Ternary alloy on the triangular lattice: how to share the energy among clusters

The infinite triangular lattice consists of the integer points (x, y), with metric R² = x² + xy + y². Each site holds an atom X, Y or Z. An X or Y has the energy −μ, and a pair of them has V, labelled by its symmetry class and species. Z has no energy.

class | R² | example | pairs per site
1 | 1 | (0,0) to (1,0) | 3

Bound the ground-state energy per site, E₀, for (V₁_XX, V₁_YY, V₁_XY, μ_X, μ_Y) = (10, 4, −1, 1, 2), (5, 1, −4, 4, 2) and (3, 1, 3, 6, 3).

With θ and P the fractions of sites and of ordered pairs that hold those species, the energy per site is E = 3V₁_XX P₁_XX + 3V₁_YY P₁_YY + 6V₁_XY P₁_XY − μ_X θ_X − μ_Y θ_Y. If a cluster's energy ε averages to E over its symmetry images, then E₀ ≥ min ε. Equal shares divide each coefficient by the number of such terms in the cluster. Optimized shares, from a linear program, move weight between terms that are congruent under the lattice's symmetries. Consistent marginals also allow differences of congruent products that are not in H, which average to zero too. Every bound is checked exactly on all states. The clusters need not be nested, and a site's letter also stands for its value.

sites | cluster | terms in θ_X, θ_Y, P₁_XX, P₁_YY, P₁_XY | states up to symmetry
3 | a (0,0), b (1,0), c (0,1) | 3, 3, 3, 3, 6 | 10
4 | a (0,0), b (1,0), c (0,1), d (1,1) | 4, 4, 5, 5, 10 | 36
6 | a (1,0), b (2,0), c (0,1), d (2,1), e (0,2), f (1,2) | 6, 6, 6, 6, 12 | 92
7 | a (1,0), b (2,0), c (0,1), d (1,1), e (2,1), f (0,2), g (1,2) | 7, 7, 12, 12, 24 | 276

The 3-site cluster can be checked by hand. The table below lists its states up to symmetry, with their sums of the terms in θ_X, θ_Y, P₁_XX, P₁_YY, P₁_XY, and their energies.
For (10, 4, −1, 1, 2), equal shares for (θ_X, θ_Y, P₁_XX, P₁_YY, P₁_XY) are (−1/3, −2/3, 10, 4, −1), which gives ε₁ ≥ −2.
For (5, 1, −4, 4, 2), equal shares are (−4/3, −2/3, 5, 1, −4), which gives ε₂ ≥ −29/3.
For (3, 1, 3, 6, 3), equal shares are (−2, −1, 3, 1, 3), which gives ε₃ ≥ −2.

abc | sums of its terms | 3ε₁ | 3ε₂ | ε₃
ZZZ | 0, 0, 0, 0, 0 | 0 | 0 | 0
ZZX | 1, 0, 0, 0, 0 | −1 | −4 | −2
ZZY | 0, 1, 0, 0, 0 | −2 | −2 | −1
ZXX | 2, 0, 1, 0, 0 | 28 | 7 | −1
ZXY | 1, 1, 0, 0, 1 | −6 | −18 | 0
ZYY | 0, 2, 0, 1, 0 | 8 | −1 | −1
XXX | 3, 0, 3, 0, 0 | 87 | 33 | 3
XXY | 2, 1, 1, 0, 2 | 20 | −19 | 4
XYY | 1, 2, 0, 1, 2 | 1 | −29 | 3
YYY | 0, 3, 0, 3, 0 | 30 | 3 | 0

For (10, 4, −1, 1, 2), take species Y where x − y ≡ 0 mod 3; species X for 2; otherwise species Z (3-site √3×√3 cell). Its moments (θ_X, θ_Y, P₁_XX, P₁_YY, P₁_XY) are (1/3, 1/3, 0, 0, 1/6), so E₀ ≤ −2. The table gives a lowest state of each cluster under equal shares, and its lower bounds. Gaps, in brackets, are relative to the ordering energy (a uniformly random configuration’s energy minus this one’s), 3 + 2 = 5. Consistent marginals gain nothing over optimized shares on these clusters. An entry “same” repeats the bound to its left.

sites | lowest state | equal | optimized
3 | ZXY | −2 | same
4 | YZXY | −49/20 (9.0%) | −2
6 | XYYXXY | −9/2 (50%) | same
7 | XYYZXXY | −39/14 (16%) | −2

So E₀ = −2. On 4 sites equal shares pick YZXY, which, averaged over the cluster's symmetries, gives ⟨bʸ⟩ = 0 but ⟨aʸ⟩ = 1 (aˣ is 1 if a holds X, and otherwise 0), although these are congruent.

For (5, 1, −4, 4, 2), take species X where x − y ≡ 0 mod 3; otherwise species Y (3-site √3×√3 cell). Its moments are (1/3, 2/3, 0, 1/3, 1/3), so E₀ ≤ −29/3. Gaps, in brackets, are relative to the ordering energy, −8/3 + 29/3 = 7. Consistent marginals gain nothing over optimized shares on these clusters.

sites | lowest state | equal | optimized
3 | XYY | −29/3 | same
4 | XYYX | −12 (33%) | −29/3
6 | XYYXXY | −15 (76%) | same
7 | XYYYXXY | −311/28 (21%) | −29/3

So E₀ = −29/3. On 4 sites equal shares pick XYYX, which gives ⟨bʸcʸ⟩ = 1 but ⟨aʸbʸ⟩ = 0.

For (3, 1, 3, 6, 3), take species X where x − y ≡ 0 mod 3; otherwise species Z (3-site √3×√3 cell). Its moments are (1/3, 0, 0, 0, 0), so E₀ ≤ −2. Gaps, in brackets, are relative to the ordering energy, 1/3 + 2 = 7/3. Consistent marginals gain nothing over optimized shares on these clusters.

sites | lowest state | equal | optimized
3 | ZZX | −2 | same
4 | XZZX | −3 (43%) | −2
6 | ZXXZZX | −3 (43%) | same
7 | ZXXZZZX | −18/7 (24%) | −2

So E₀ = −2. On 4 sites equal shares pick XZZX, which gives ⟨bˣ⟩ = 0 but ⟨aˣ⟩ = 1.

The linear programs for the two largest clusters took 0.04 s on 6 sites and 0.1 s on 7 sites.